Sums of squares for the gap of a 6-state chain with a matrix-product ground state

On an infinite chain with the states |0⟩, |1⟩, |2⟩, |3⟩, |4⟩, |5⟩, Ω has amplitudes ⋯A(s₁)A(s₂)⋯, where
A(0) = [[0,0,0], [0,0,0], [1,0,0]]
A(1) = [[1,0,0], [0,−2,0], [0,0,−1]]
A(2) = [[0,0,2], [0,0,0], [0,0,0]]
A(3) = [[0,0,0], [1,0,0], [0,2,0]]
A(4) = [[0,1,0], [0,0,1], [0,0,0]]
A(5) = [[0,1,0], [0,0,−2], [0,0,0]]
In H = Σhᵢ, each h projects 2 adjacent sites on the kernel of their density matrix in Ω. Bound the bulk gap Δ.

All bounds are rounded outwards (lower ones down, upper ones up). The percentage width comes from the printed bounds, as does the percentage after “at least”, which is rounded down.

The entries of A(s₁)A(s₂) give the 2-site states that occur in Ω:
(1,1): |11⟩ + 2|20⟩ + |43⟩ + |53⟩
(1,2): |14⟩ + |15⟩ + 4|23⟩ − 2|41⟩ − 2|51⟩
(1,3): 2|12⟩ − 2|21⟩ + |44⟩ − 2|45⟩ + |54⟩ − 2|55⟩
(2,1): −2|13⟩ + |31⟩ + |40⟩ − 2|50⟩
(2,2): 4|11⟩ + |34⟩ + |35⟩ + 2|43⟩ − 4|53⟩
(2,3): −2|14⟩ + 4|15⟩ + 2|32⟩ − |41⟩ + 2|51⟩
(3,1): |01⟩ − |10⟩ + 2|33⟩
(3,2): |04⟩ + |05⟩ − 2|13⟩ − 4|31⟩
(3,3): 2|02⟩ + |11⟩ + 2|34⟩ − 4|35⟩
They span 9 of 36 dimensions. Products of length 2 span all 3×3 matrices and 3 sites have exactly 9 zero-energy states. So on any longer stretch those differ only by their end indices, and Ω is the infinite chain's only one. The range of h, split into the parts P that it does not mix, is the orthogonal complement, spanned by these vectors:
P₁: |00⟩; |03⟩; |22⟩; |24⟩; |25⟩; |30⟩; |42⟩; |52⟩
P₂: |01⟩ + |10⟩; |01⟩ − |10⟩ − |33⟩
P₃: |02⟩ − |20⟩ + |34⟩ + |35⟩ + |43⟩ + |53⟩; 3|02⟩ − |34⟩ + |35⟩; 2|02⟩ − 2|11⟩ + |20⟩ + |34⟩ + |35⟩ + |43⟩ − |53⟩; 2|02⟩ + |20⟩ + 2|34⟩ + 2|35⟩ − 2|43⟩
P₄: |04⟩ − |05⟩; |04⟩ + |05⟩ + |13⟩ − |50⟩; 2|40⟩ + |50⟩; |04⟩ + |05⟩ − |13⟩ + |31⟩ − |40⟩ + |50⟩
P₅: |12⟩ + |21⟩; |12⟩ + |45⟩; |12⟩ + |55⟩; |44⟩ − |54⟩; |12⟩ − |44⟩ − |54⟩
P₆: |14⟩ + |15⟩ − |23⟩ − |51⟩; 2|14⟩ + |32⟩ + |51⟩; |23⟩ + |32⟩ + 2|41⟩; |14⟩ + |15⟩ − 2|32⟩ + |51⟩

The transfer map E(X) = ΣA(s)XA(s)ᵀ is [[1,2,4], [1,4,5], [1,4,1]] on X₁₁,X₂₂,X₃₃, [[−2,−1], [2,2]] on X₁₂,X₂₃ (likewise transposed) and −1 on X₁₃ (likewise transposed). From (x + 1)²(x − 8)(x² + 2x − 1)(x² − 2)² = 0 its top eigenvalue is λ = 8, with left eigenvector L = diag(4, 15, 13) and right R = diag(2, 3, 2). The next in modulus is −2.414, so the correlation length is 0.835.

One site has density matrix [[13,0,0,0,0,0], [0,107,0,0,0,0], [0,0,16,0,0,0], [0,0,0,93,0,0], [0,0,0,0,21,−24], [0,0,0,0,−24,66]]/316. A single mode Σₓe^(ikx)(Oₓ − ⟨O⟩)Ω is orthogonal to Ω, so Δ is at most its energy f/S, where f and S are the Fourier sums over all x of ⟨O₀†HOₓ⟩ and of the connected Cₓ = ⟨O₀†Oₓ⟩. Cₓ and S come from unrounded values. The 9 best distinct bounds from the |s⟩⟨t|, with k the best multiple of π/2 or π/3 for each O:
O | ⟨O⟩ | C₀, C₁, C₂ | f | k | S | Δ ≤
|1⟩⟨2| | 0 | 4/79, −1/158, 1/1264 | 0.0483 − 0.00594 cos k | π | 36/553 | 0.834
|1⟩⟨4| | 0 | 21/316, 9/1264, 67/5056 | 0.05604 + 0.001465 cos k | 0 | 0.1085 | 0.530
|1⟩⟨5| | 0 | 33/158, 27/632, −13/2528 | 0.174 + 0.0506 cos k | 0 | 0.286 | 0.786
|3⟩⟨1| | 0 | 107/316, 63/1264, 35/5056 | 0.217 − 0.00707 cos k | 0 | 0.456 | 0.461
|3⟩⟨3| | 93/316 | 0.208, −0.0660, 0.0201 | 0.2019 − 0.02315 cos k | π | 0.3973 | 0.567
|3⟩⟨4| | 0 | 21/316, 45/2528, −45/20224 | 0.05285 + 0.009535 cos k | 0 | 31/316 | 0.636
|3⟩⟨5| | 0 | 33/158, −45/1264, 45/10112 | 0.1656 − 0.03771 cos k | π | 321/1106 | 0.701
|5⟩⟨4| | −6/79 | 0.0607, −0.00893, 0.00259 | 0.06286 − 0.001259 cos k | π | 0.08598 | 0.746
|5⟩⟨5| | 33/158 | 0.165, −0.0373, 0.0118 | 0.1790 − 0.02015 cos k | π | 0.2734 | 0.729
Optimizing a plane wave of one tensor B that replaces the A's on 1, 2 sites (45, 270 parameters, 0.2 s) gives Δ ≤ 0.256, 0.244 at k = 0, π.

Lower bounds. Let εₘ be the least nonzero level of m consecutive terms with open ends. Terms more than 1 apart commute, so their products are ≥ 0, and ‖h‖ ≤ 1. Squaring the block and adding its translates, as Knabe did, then gives Δ ≥ (mεₘ − 1)/(m − 1), which no length below makes positive. More flexibly, a semidefinite program makes Σᵢⱼhᵢhⱼ/(m − |i − j|) − γΣhᵢ/m + Y⊗1 − 1⊗Y ≥ 0 on the block, where Y acts on the excited states of m − 1 terms, within each class of strings that they connect. Over all translates Y cancels and only distant products are missing, so H² ≥ γH and Δ ≥ γ.
m | largest matrix | εₘ ≥ | unknowns in Y | γ | seconds
2 | 36 | 0.1481 | 56 | fails (≈ −0.13) | 0.1
3 | 184 | 0.1601 | 2525 | 0.227 | 8

What mattered at m = 3. Each version of that inequality is limited by a worst block state (uncertified), whose products at distance 0, 1, … add up to about the best γ, in units of its energy. With Y = 0 it has 49, 51, <1% of its energy on successive terms, whereas Y forces equal shares.
version | % of its energy in the leading parts of h | products by distance | γ
Y = 0 | P₂: 36, P₄: 26, P₁: 24, P₃: 12, the rest: 2 | 1.000, −1.264, 0.016 | none
no products beyond distance 1 | P₄: 27, P₁: 21, P₃: 21, P₂: 19, the rest: 12 | 1.0000, −0.9550 | 0.0450
full | P₄: 38, P₂: 27, P₃: 19, P₁: 11, the rest: 5 | 1.000, −0.822, 0.050 | 0.227
The best trial state puts 9, 21, 20, 44, 1, 5% of its energy in P₁, P₂, P₃, P₄, P₅, P₆.

So 0.227 ≤ Δ ≤ 0.244, a width of 7.0% of the upper bound. The level ε₃ ≤ 0.1602, with 48, 51, 1% of its energy on successive terms, lies at least 29% below Δ: the ends put it inside the bulk gap. A ring of 5 sites has gap 0.246 (uncertified), but these bounds are for the infinite chain.